An acceptor in a cubic valence band

The Luttinger parameters are γ₁ = 1, γ₂ = 0.1 and γ₃ = 0.4. With spin-3/2 matrices J, in effective atomic units, H = 0.625p² − 0.1Σ_a p_a²J_a² − 0.4Σ_(a<b) p_ap_b(J_aJ_b + J_bJ_a) − 1/r. Enclose E, the lowest level with F_z = L_z + J_z ≡ 1/2 mod 4 and even parity, in the 3D continuum.

Bounds, including intermediate ones, are rounded outwards (lower ones down, upper ones up), and each ε up to which W ≥ 0 is proved is rounded down; even an exact value may get a small safety margin. Gaps and percentages come from the printed numbers.

The bands' inverse masses are 0.8 and 1.2 along [001], and 0.2 and 1.8 along [111]. The kinetic energy is ½p·Gp for a 12×12 matrix G, whose symmetric choice has eigenvalues −0.2325 (×4), 1.032 (×4), 2 (×2) and 2.4 (×2). The momenta commute, so −½iε_abc J_c + 0.4iε_abc J_c³ can be added to G_ab for free, which makes them 0.2 (×8), 2 (×2) and 3.2 (×2).

The kinetic energy is at least 0.0995p², and the sector's lowest Coulomb level has n = 1, so E ≥ −1/(2·0.199·1²) ≥ −2.5126. From above, the trial function e^(−λr) with nℓ, m, spin = 1s, 0, 1/2 has ⟨H⟩ = 0.5λ² − λ, and λ = 1 gives E ≤ −0.5.

To prove E ≥ ε, show that H − ε has no negative eigenvalue. For a share t of the kinetic energy, write H − ε = [t(p² + λ²)/2 − 1/r] + W. The bracket is diagonal in the Sturmians, which are Coulomb functions with the common exponent λ and ⟨1/r⟩ = 1. Its entries are tλn − 1, with n = radial nodes + ℓ + 1, so only the first few are negative. W is a sum of squares ‖Xψ‖². Projecting each Xψ on a few Sturmians can only lower it, and leaves a finite matrix (Bazley–Fox).

Take t = 0.19, λ = 3.6 and ε = −1.2313, so that W = ½p·(G − 0.19)p + 0.0001. Drop the last term, which is positive. Let c₁ to c₈ be ψ's coefficients on (nℓ, m, spin) = (1s, 0, 1/2), (2s, 0, 1/2), (3s, 0, 1/2), (3d, 2, −3/2), (3d, 1, −1/2), (3d, 0, 1/2), (3d, −1, 3/2), (3d, −2, −3/2). The bracket is nonnegative on all others, and on these it gives
  −0.316c₁² + 0.368c₂² + 1.052c₃² + 1.052c₄² + 1.052c₅² + 1.052c₆² + 1.052c₇² + 1.052c₈².
Projected on n ≤ 2, the term in p·(G − t)p adds
  1.094(c₁ − (√3/3)c₃ + 0.7128c₄ − (20√6/243)c₆ + 1.140c₇ − (20√3/81)c₈)²
  + 2.162(c₄ − 0.7209c₅ + 0.3670c₆ − 0.4111c₇ + 0.1541c₈)²
  + 0.2443(c₅ − 2.171c₆ + 0.5676c₇ + 0.9837c₈)²
  + 0.1514(c₆ − 0.08186c₇ − 0.5076c₈)²
  + 0.04068(c₇ − 0.3030c₈)²
  + 0.02750(c₈)².
The sum has the diagonal 0.778, 0.368, 1.42, 3.77, 2.42, 2.69, 2.96, 1.61. Eliminating c₈ down to c₁ gives the pivots 1.61, 2.78, 2.23, 1.90, 2.66, 1.17, 0.368, 0.013. With no negative pivots, E ≥ −1.2313.

Now every square is projected on n ≤ N + 1 and ℓ ≤ max ℓ + 1. The upper bound is Rayleigh–Ritz's on n ≤ N, with its own λ, and both are checked in interval arithmetic.
N | max ℓ | functions | λ | t | lower | upper | gap/binding | seconds, given λ
1 | 0 | 1 | 3.5 | 0.194 | −1.21 | −0.50 | 0.85 | 0.08
2 | 1 | 2 | 3.5 | 0.19 | −1.20 | −0.50 | 0.83 | 0.09
3 | 2 | 8 | 3 | 0.198 | −0.927 | −0.773 | 0.18 | 0.09
5 | 4 | 29 | 3 | 0.19 | −0.868 | −0.823 | 0.054 | 0.1
7 | 5 | 59 | 3 | 0.18 | −0.856 | −0.829 | 0.032 | 0.1
10 | 6 | 156 | 4 | 0.1 | −0.8448 | −0.8383 | 0.0077 | 0.3
14 | 7 | 268 | 5 | 0.067 | −0.8423 | −0.8391 | 0.0038 | 0.5
20 | 8 | 640 | 6 | 0.046 | −0.84068 | −0.84006 | 7.4e-4 | 3
The binding energy obeys 0.84006 ≤ −E ≤ 0.84068, and relative gaps use its lower end. The earlier lower bounds fall short of the best upper one by 199% (G's least eigenvalue) and 47% (the worked projection).

Keeping only the lowest angular momenta, at N = 14 and the same λ, with t searched afresh:
max ℓ | its weight in ψ at N = 20 (uncertified) | lower | upper
0 | 0.7837 | −1.25 | −0.49
2 | 0.2001 | −0.894 | −0.797
4 | 0.0138 | −0.8485 | −0.8310

At N = 14 and λ = 5, a small t leaves more Sturmians with tλn < 1, and a large t makes W ≥ 0 fail sooner:
t | 1/(tλ) | W ≥ 0 is proved up to ε = | lower
0.007 | 28.6 | −0.0875 | none found
0.02 | 10.0 | −0.2500 | −0.864
0.04 | 5.00 | −0.5000 | −0.8432
0.067 | 2.99 | −0.8375 | −0.8423
0.13 | 1.54 | −1.6250 | −1.626

The best Ritz function's moments (uncertified), with the first trial's in brackets, are ⟨1/r⟩ ≈ 1.68 (1.00), ⟨r⟩ ≈ 0.965 (1.50), ⟨p²⟩ ≈ 4.36 (1.00), ⟨J_z⟩ ≈ 0.495 (0.500) and ⟨J_z²⟩ ≈ 0.650 (0.250).

Other levels, bounded the same way:
sector | level | lower | upper | level − E ≥ | ≤
F_z ≡ 3/2 mod 4, even | 1 | −0.8419 | −0.8392 | −0.0019 | 0.0015
F_z ≡ 3/2 mod 4, odd | 1 | −0.34471 | −0.34411 | 0.49535 | 0.49657
F_z ≡ 1/2 mod 4, odd | 1 | −0.34471 | −0.34411 | 0.49535 | 0.49657

Varying a factor on γ₂ and γ₃:
factor | binding at least | at most
0.3 | 0.51685 | 0.51705
0.6 | 0.57732 | 0.57758
0.9 | 0.73329 | 0.73419
1 | 0.84006 | 0.84068